A one-dimensional cluster A₄B₂ with contact forces

The real line holds four bosons A of mass 1 and two bosons B of mass 4. H = Σpᵢ²/2mᵢ + Σgᵢⱼδ(xᵢ − xⱼ) over 15 pairs (ħ = 1), where g(AA) = −1, g(AB) = −1 and g(BB) = −2. Is A₄B₂ stable, and where is the bottom E of its spectrum?

Decimal bounds, including those on the margin of stability, are rounded outwards (lower ones down, upper ones up). Percentages come from the printed bounds.

A pair of reduced mass μ has the cusp exp(−κ|x|), with κ = −μg: κ(AA) = 1 × 1/2 = 1/2, κ(AB) = 1 × 4/5 = 4/5 and κ(BB) = 2 × 2 = 4. So A₂ is bound at −½ × 1/2 × 1 = −1/4, AB is bound at −½ × 4/5 × 1 = −2/5 and B₂ is bound at −½ × 4 × 2 = −4.

Hall–Post: the internal kinetic energy is the sum of the pairs' relative ones with weights (mᵢ + mⱼ)/12, and each weight divides that pair's energy. That gives E ≥ −6 × (1/4)/(1/6) − 8 × (2/5)/(5/12) − 4/(2/3) = −567/25 = −22.6800.

Barta: E is at least the least Hψ/ψ of any positive ψ. The product ψ of the 15 cusps cancels every δ, and decays in each gap at the rate a = Σκ of the pairs spanning it. With vᵢ = −∂ᵢ ln ψ/mᵢ, the nine orderings up to reflection have
ordering | a | v | Hψ/ψ = −Σ½mv² | probability, rounded to sum to 1
AAAABB | 31/10, 26/5, 63/10, 32/5, 36/5 | −31/10, −21/10, −11/10, −1/10, −1/5, 9/5 | −709/50 | 0.1468
AAABAB | 31/10, 26/5, 63/10, 87/10, 36/5 | −31/10, −21/10, −11/10, −3/5, 3/2, 9/5 | −797/50 | 0.1080
AAABBA | 31/10, 26/5, 63/10, 87/10, 31/10 | −31/10, −21/10, −11/10, −3/5, 7/5, 31/10 | −853/50 | 0.2508
AABAAB | 31/10, 26/5, 46/5, 87/10, 36/5 | −31/10, −21/10, −1, 1/2, 3/2, 9/5 | −837/50 | 0.0739
AABABA | 31/10, 26/5, 46/5, 87/10, 31/10 | −31/10, −21/10, −1, 1/2, 7/5, 31/10 | −893/50 | 0.1718
AABBAA | 31/10, 26/5, 46/5, 26/5, 31/10 | −31/10, −21/10, −1, 1, 21/10, 31/10 | −901/50 | 0.1437
ABAAAB | 31/10, 87/10, 46/5, 87/10, 36/5 | −31/10, −7/5, −1/2, 1/2, 3/2, 9/5 | −829/50 | 0.0442
ABAABA | 31/10, 87/10, 46/5, 87/10, 31/10 | −31/10, −7/5, −1/2, 1/2, 7/5, 31/10 | −177/10 | 0.0513
BAAAAB | 36/5, 87/10, 46/5, 87/10, 36/5 | −9/5, −3/2, −1/2, 1/2, 3/2, 9/5 | −773/50 | 0.0095
The least value, in AABBAA, proves E ≥ −901/50 = −18.0200. The probabilities go as 1/Πa, halved for AABBAA, ABAABA and BAAAAB with no separate mirror image, and averaging with their unrounded values gives E ≤ −16.7643.

The v need not be a gradient. Squaring ∂ᵢ + mᵢvᵢ proves E ≥ −max Σ½mv² whenever the separation speeds of two neighbours, before and after their exchange, add up to at least −2g: 2 for AA, 2 for AB and 4 for BB. The optimum rounds to this, with v reversed and negated in mirror images.
ordering | v | Σ½mv²
AAAABB | −3.35, −2.35, −1.35, −0.35, −0.07, 1.93 | 16.8046
AAABAB | −3.25, −2.25, −1.25, −0.5, 1.22, 1.88 | 16.90675
AAABBA | −3.17, −2.17, −1.17, −0.54, 1.46, 2.8 | 16.82975
AABAAB | −3.14, −2.14, −0.95, 0.3, 1.3, 1.86 | 16.8338
AABABA | −3.06, −2.06, −0.97, 0.4, 1.42, 2.86 | 16.888
AABBAA | −2.98, −1.98, −1, 1, 1.98, 2.98 | 16.8008
ABAAAB | −3.02, −1.41, −0.6, 0.4, 1.4, 1.88 | 16.8452
ABAABA | −2.93, −1.41, −0.5, 0.5, 1.41, 2.93 | 16.7873
BAAAAB | −1.89, −1.5, −0.5, 0.5, 1.5, 1.89 | 16.7884
In AAABBA, for instance, AA has 2 × 1 = 2, AB has 0.63 + 1.37 = 2 with AABABA, BB has 2 × 2 = 4 and BA has 1.34 + 0.66 = 2 with AAABAB. Hence E ≥ −16.90675.

For an upper bound, let the rate in a gap depend freely on the two groups that it separates: a = 3 for A–A₃B₂, 7.4 for B–A₄B, 5.2 for A₂–A₂B₂, 8.7 for AB–A₃B, 6.9 for B₂–A₄, 6.5 for A₃–AB₂ and 9.1 for A₂B–A₂B.
ordering | probability | v | Σ½mv² | contacts Σga
AAAABB | 0.1298 | −3, −2.2, −1.3, −0.4, −0.125, 1.85 | 14.72 | −3 − 5.2 − 6.5 − 6.9 − 14.8 = −36.4
AAABAB | 0.1029 | −3, −2.2, −1.3, −0.55, 1.3, 1.85 | 16.06 | −3 − 5.2 − 6.5 − 8.7 − 7.4 = −30.8
AAABBA | 0.2538 | −3, −2.2, −1.3, −0.55, 1.425, 3 | 16.93 | −3 − 5.2 − 6.5 − 17.4 − 3 = −35.1
AABAAB | 0.0735 | −3, −2.2, −0.975, 0.4, 1.3, 1.85 | 16.59 | −3 − 5.2 − 9.1 − 8.7 − 7.4 = −33.4
AABABA | 0.1813 | −3, −2.2, −0.975, 0.4, 1.425, 3 | 17.46 | −3 − 5.2 − 9.1 − 8.7 − 3 = −29
AABBAA | 0.1517 | −3, −2.2, −0.975, 0.975, 2.2, 3 | 17.64 | −3 − 5.2 − 18.2 − 5.2 − 3 = −34.6
ABAAAB | 0.0439 | −3, −1.425, −0.4, 0.4, 1.3, 1.85 | 16.41 | −3 − 8.7 − 9.1 − 8.7 − 7.4 = −36.9
ABAABA | 0.0542 | −3, −1.425, −0.4, 0.4, 1.425, 3 | 17.28 | −3 − 8.7 − 9.1 − 8.7 − 3 = −32.5
BAAAAB | 0.0089 | −1.85, −1.3, −0.4, 0.4, 1.3, 1.85 | 15.54 | −7.4 − 8.7 − 9.1 − 8.7 − 7.4 = −41.3
The unrounded entries give E ≤ −16.7949, and sums of 3, 8 and 24 such functions, which lack in–out correlation between identical particles, give −16.7997, −16.8042 and −16.8059 (0.54 s).

Against E ≤ −16.8059, relative gaps are 35% for Hall–Post, 7.2% for Barta and 0.20% for the unrounded v, whose bound is −16.8388 (20 ms). Uncertified, the optimum's multipliers (and the trial state) give probability 0.259 (0.255) to AAABBA, 0.188 (0.181) to AABABA and 0.162 (0.154) to AABBAA, the trial state's three likeliest orderings, while ⟨δ⟩ is 1.47 (1.46) for AA, 1.96 (1.97) for AB and 4.57 (4.57) for BB.

The same bound on the fragments gives thresholds of at least −11.6640 for A + A₃B₂, at least −8.2110 for A₂ + A₂B₂, −13/2 for B₂ + A₄, at least −6.4866 for A₃ + AB₂, at least −6.2169 for B + A₄B, at least −3.6592 for AB + A₃B and at least −2.8070 for A₂B + A₂B. So A₄B₂ is stable, by at least 5.1419, or about 31% of |E|.